The third electron miniband of an InAs/InP superlattice with six layers in 23.5 nm

At zero in-plane momentum, an electron's envelope u(z) has H = −(d/dz) p (d/dz) + V, with p = (38.1/m) meV nm² for a relative mass m. These model layers repeat without end:

layer | material | d (nm) | V (meV) | m
1 | InP | 1 | 600 | 0.08
2 | InAs | 5 | 0 | 0.023
3 | InP | 1.5 | 600 | 0.08
4 | InAs | 7 | 0 | 0.023
5 | InP | 1 | 600 | 0.08
6 | InAs | 8 | 0 | 0.023

Enclose miniband 3 for all Bloch vectors, in meV.

All bounds are rounded outwards (lower ones down, upper ones up). Widths, gaps and percentages come from the printed bounds.

A free (Neumann) cut lets u jump, so it can only lower the levels. A hard (Dirichlet) one forces u = 0, and can only raise them. Neither leaves any dependence on the Bloch vector. Cutting all six interfaces leaves boxes with levels V + p(jπ/d)², from j = 0 if free and j = 1 if hard. Here p ≈ 476.25, 1656.5, 476.25, 1656.5, 476.25, 1656.5 and pπ²/d² ≈ 4700, 654.0, 2089, 333.7, 4700, 255.5. Rounded outwards, the free levels start 0, 0, 0, 255 and the hard ones 256, 334, 654, 1022.

Cutting through the middles of layers 1, 3 and 5 leaves three wells.

between layers | lowest free levels ≥ | lowest hard levels ≤
1 and 3 | 95.6, 635.7 | 234.2, 1098.5
3 and 5 | 67.4, 398.2 | 149.3, 658.2
5 and 1 | 51.8, 318.3 | 134.7, 571.0

Sorted, these put miniband 3 in [95.6, 234.2] and miniband 4 above 318.3, which proves a gap between them.

Each level is certified by a count. A layer's solution with end values u and w gives ⟨H − E⟩ = a(u² + w²) − 2buw, where q = √(|E − V|/p), a = pq cot qd and b = pq/sin qd (hyperbolic if E < V). Adding these forms gives an exact Schur complement, a cyclic matrix in which neighbouring interfaces couple by −b (the last by +b if u is antiperiodic). So the levels below E number Σ ⌊qd/π⌋, over layers with E > V, plus that matrix's negative pivots (Wittrick–Williams).

By Floquet theory the bottom of miniband 3 is the third periodic level. At E = 159.1, with p and q unrounded in the later columns:

layer | E − V | q | qd | a | b
1 | −440.9 | 0.9622 | 0.962 | 614.88 | 410.00
2 | 159.1 | 0.3099 | 1.550 | 10.91 | 513.49
3 | −440.9 | 0.9622 | 1.443 | 512.36 | 229.21
4 | 159.1 | 0.3099 | 2.169 | −350.15 | 621.41
5 | −440.9 | 0.9622 | 0.962 | 614.88 | 410.00
6 | 159.1 | 0.3099 | 2.479 | −658.33 | 834.84

From the interface before layer 1, the diagonal is −43.45, 625.79, 523.27, 162.21, 264.73, −43.45 and the corner entry −834.84. These rounded entries have pivots −43.5, 4495, 465, 49.1, −7595, 2.2, of the same signs as the exact ones, so the count is 0 + 2 = 2 and the bottom is above 159.1.

The top of miniband 3 is the third antiperiodic level. At E = 179.2:

layer | E − V | q | qd | a | b
1 | −420.8 | 0.9400 | 0.940 | 608.89 | 412.73
2 | 179.2 | 0.3289 | 1.645 | −40.24 | 546.32
3 | −420.8 | 0.9400 | 1.410 | 504.42 | 232.45
4 | 179.2 | 0.3289 | 2.302 | −489.10 | 732.16
5 | −420.8 | 0.9400 | 0.940 | 608.89 | 412.73
6 | 179.2 | 0.3289 | 2.631 | −973.23 | 1115.36

From the interface before layer 1, the diagonal is −364.34, 568.65, 464.18, 15.32, 119.79, −364.34 and the corner entry 1115.36. These rounded entries have pivots −364, 1036, 176, −291, 1959, −4.2, of the same signs as the exact ones, so the count is 0 + 3 = 3 and the top is below 179.2.

Bisecting on the same count gives the levels for each choice of cut:

cut at | bottom ≥ | top ≤ | excess over the last row's width | time
every interface | 0 | 654 | 3165% | –
every barrier | 95.6 | 234.2 | 592% | 0.4 s
middle of layer 1 only | 130.0 | 202.9 | 264% | 85 ms on average
middle of layer 2 only | 157 | 382 | 1023% | –
middle of layer 3 only | 144.4 | 189.0 | 123% | –
middle of layer 4 only | 122 | 378 | 1178% | –
middle of layer 5 only | 158.24 | 179.19 | 4.6% | –
middle of layer 6 only | 126 | 378 | 1158% | –
no cut | 159.14 | 179.17 | – | 51 ms

The free cut in layer 1 loses about 29 at the bottom. Adding γu² just after it and subtracting γu² just before it changes nothing in the uncut crystal, but makes the bound 151.10 at γ = 350, 159.14 at γ = 690 and 142.97 at γ = 1400 meV nm. These γ are chosen from the uncut crystal's edge state, as about half, once and twice its p(du/dz)/u ≈ 690 there.

With no cut, the bottom is also at most 159.15 and the top at least 179.16, so the width lies in [20.01, 20.03]. Miniband 2 ends in [119.05, 119.06], so the gap below lies in [40.08, 40.10]. Miniband 4 starts in [385.68, 385.69], so the gap above lies in [206.51, 206.53].